Ground-state bootstrap of an anharmonic well in a magnetic field

A spinless particle of unit mass and charge moves in ℝ², with ħ = 1, in a uniform field B = 2 across the plane. H = ½(p − A)² + V, with A = ½B(−y, x) and
  V = −0.5(x² + y²) + 0.5(x² + y²)² − x²y² − 2x².
Bound the ground energy E₀ on both sides.

Bounds, including those on V and trial energies, are rounded outwards (lower ones down, upper ones up). Widths, growth factors and percentages come from the printed numbers, and keep two significant digits.

Expanded,
  H = 0.5p_x² + 0.5p_y² − xp_y + yp_x + 0.5x⁴ + 0.5y⁴ − 2x².
Means are averaged over the symmetries (x, y) → (−x, −y); y → −y with complex conjugation. The equations of motion are
  i[H, x] = p_x + y
  i[H, y] = p_y − x
  i[H, p_x] = p_y − 2x³ + 4x
  i[H, p_y] = −p_x − 2y³
and stationarity gives
  O = xy: ⟨xp_y⟩ + ⟨yp_x⟩ − ⟨x²⟩ + ⟨y²⟩ = 0
  O = xp_x: ⟨p_x²⟩ + ⟨xp_y⟩ + ⟨yp_x⟩ − 2⟨x⁴⟩ + 4⟨x²⟩ = 0
  O = yp_y: ⟨p_y²⟩ − ⟨xp_y⟩ − ⟨yp_x⟩ − 2⟨y⁴⟩ = 0
  O = p_xp_y: −⟨p_x²⟩ + ⟨p_y²⟩ − 2⟨x³p_y⟩ − 2⟨y³p_x⟩ + 4⟨xp_y⟩ = 0
No operator lowers the ground energy, so ⟨O†[H, O]⟩ ≥ 0:
  O = x − iy: −⟨xp_y⟩ + ⟨yp_x⟩ + ⟨x²⟩ + ⟨y²⟩ + 1 ≥ 0
  O = p_x + ip_y: −⟨p_x²⟩ − ⟨p_y²⟩ + 2⟨x³p_y⟩ − 2⟨y³p_x⟩ − 4⟨xp_y⟩ + 3⟨x²⟩ + 3⟨y²⟩ − 2 ≥ 0
  O = p_x − ip_y: ⟨p_x²⟩ + ⟨p_y²⟩ − 2⟨x³p_y⟩ + 2⟨y³p_x⟩ + 4⟨xp_y⟩ + 3⟨x²⟩ + 3⟨y²⟩ − 2 ≥ 0
  O = p_x − ix: −⟨p_x²⟩ + ⟨xp_y⟩ − ⟨yp_x⟩ − 2⟨x⁴⟩ + 7⟨x²⟩ − 1.5 ≥ 0
  O = p_y − iy: −⟨p_y²⟩ + ⟨xp_y⟩ − ⟨yp_x⟩ − 2⟨y⁴⟩ + 3⟨y²⟩ + 0.5 ≥ 0

The lowest Landau level and V ≥ −3.251, which a sum of squares proves, give E₀ ≥ −2.251. With mixed moments, H equals −2.4 + Σ v†Gv, where the positive pivots of G's Gaussian elimination show that it is a sum of squares:
  v = (y², x², 1), G = [0.5, 0, −0.27; 0, 0.5, −1.255; −0.27, −1.255, 3.4], pivots ≈ 0.50, 0.50, 0.10
    v†Gv = 0.5x⁴ + 0.5y⁴ − 2.51x² − 0.54y² + 3.4
  v = (p_y, ip_x, iy, x), G = [0.5, −0.49, −0.51, −0.5; −0.49, 0.5, 0.5, 0.49; −0.51, 0.5, 0.54, 0.51; −0.5, 0.49, 0.51, 0.51], pivots ≈ 0.50, 0.020, 0.020, 0.010
    v†Gv = 0.5p_x² + 0.5p_y² − xp_y + yp_x + 0.51x² + 0.54y² − 1
So E₀ ≥ −2.4.

By themselves, squares O†O with O above weight 2 add nothing, since their leading terms can't cancel. They count in the rows that impose both ⟨O†O⟩ ≥ 0 and ⟨O†[H, O]⟩ ≥ 0. The weights are 1 for x and y and 2 for each momentum. The table has the least and greatest ⟨H⟩ that the constraints allow, for all O up to a weight, from exactly checked semidefinite duals. The width between them is relative to E₀ − min V ≈ 2.17.

constraints | free moments | lower | upper | width | seconds
squares only | 9 | −2.251 | none | — | 0.02
both, weight 2 | 7 | −2.251 | 0.09 | 1.1 | 0.05
both, weight 3 | 15 | −1.22 | −0.02 | 0.55 | 0.08
both, weight 4 | 24 | −1.0925 | −0.76 | 0.15 | 0.2
both, weight 5 | 39 | −1.08329 | −1.0736 | 0.0045 | 0.6
both, weight 6 | 55 | −1.082814 | −1.0812 | 7.4×10⁻⁴ | 2
both, weight 7 | 79 | −1.08278546 | −1.0814 | 6.4×10⁻⁴ | 10
both, weight 8 | 104 | −1.08278516 | −1.0827807 | 2.1×10⁻⁶ | 47
both, weight 9 | 139 | −1.08278515 | −1.08278514 | 4.6×10⁻⁹ | 200

A trial state with 46 oscillator states a mode gives E₀ ≤ −1.08278514. With constraints left out at weight 5, each bound's distance from the opposite end of the best interval, [−1.08278515, −1.08278514], grows by the factor in brackets:

restriction | lower | upper
momenta appear in no product | −1.40 (×630) | 0.03 (×120)
no product of two momenta | −1.101 (×36) | −0.89 (×21)
no O above weight 2 mixes variables | −1.120 (×74) | −0.72 (×39)
⟨O†[H, O]⟩ ≥ 0 only to weight 4, stationarity kept | −1.0925 (×19) | −0.76 (×35)
⟨O†O⟩ only to weight 4 | −1.0853 (×5.0) | −1.021 (×6.7)

With ⟨H⟩ at most the trial state's energy, the constraints bound other means, beside uncertified values.

mean of | certified at weight 5 | an optimum with squares only
L = xp_y − yp_x | [2.112, 2.129] | 2.00
x² + y² | [2.5921, 2.5999] | 3.00
x² − y² | [1.7473, 1.7528] | 2.00
(x² + y²)² | [8.306, 8.339] | 9.00

The trial states (x + iy)ᵐ exp(−(x² + y²)/4v) have energies
  m = 0: 0.25/v − 2v + 3v² ≤ 0.250 at v = 0.5
  m = 1: 0.5/v − 1 − 4v + 9v² ≤ 0.090 at v = 0.4
  m = 2: 0.75/v − 2 − 6v + 18v² ≤ 0.247 at v = 0.34
At B = 0, weight 5 and a trial state put the ground energy in [−1.37702, −1.37624], so the diamagnetic shift is in [0.293454, 0.294235]. Keeping the zero-field state adds B²⟨x² + y²⟩/8 ≈ 1.238, which is 320% above the shift's upper bound. In other fields, at weight 5:

B | E₀ | ⟨xp_y − yp_x⟩
1 | [−1.284, −1.265] | [0.91, 1.03]
3 | [−0.8057, −0.7973] | [3.278, 3.314]
4 | [−0.468, −0.456] | [4.516, 4.543]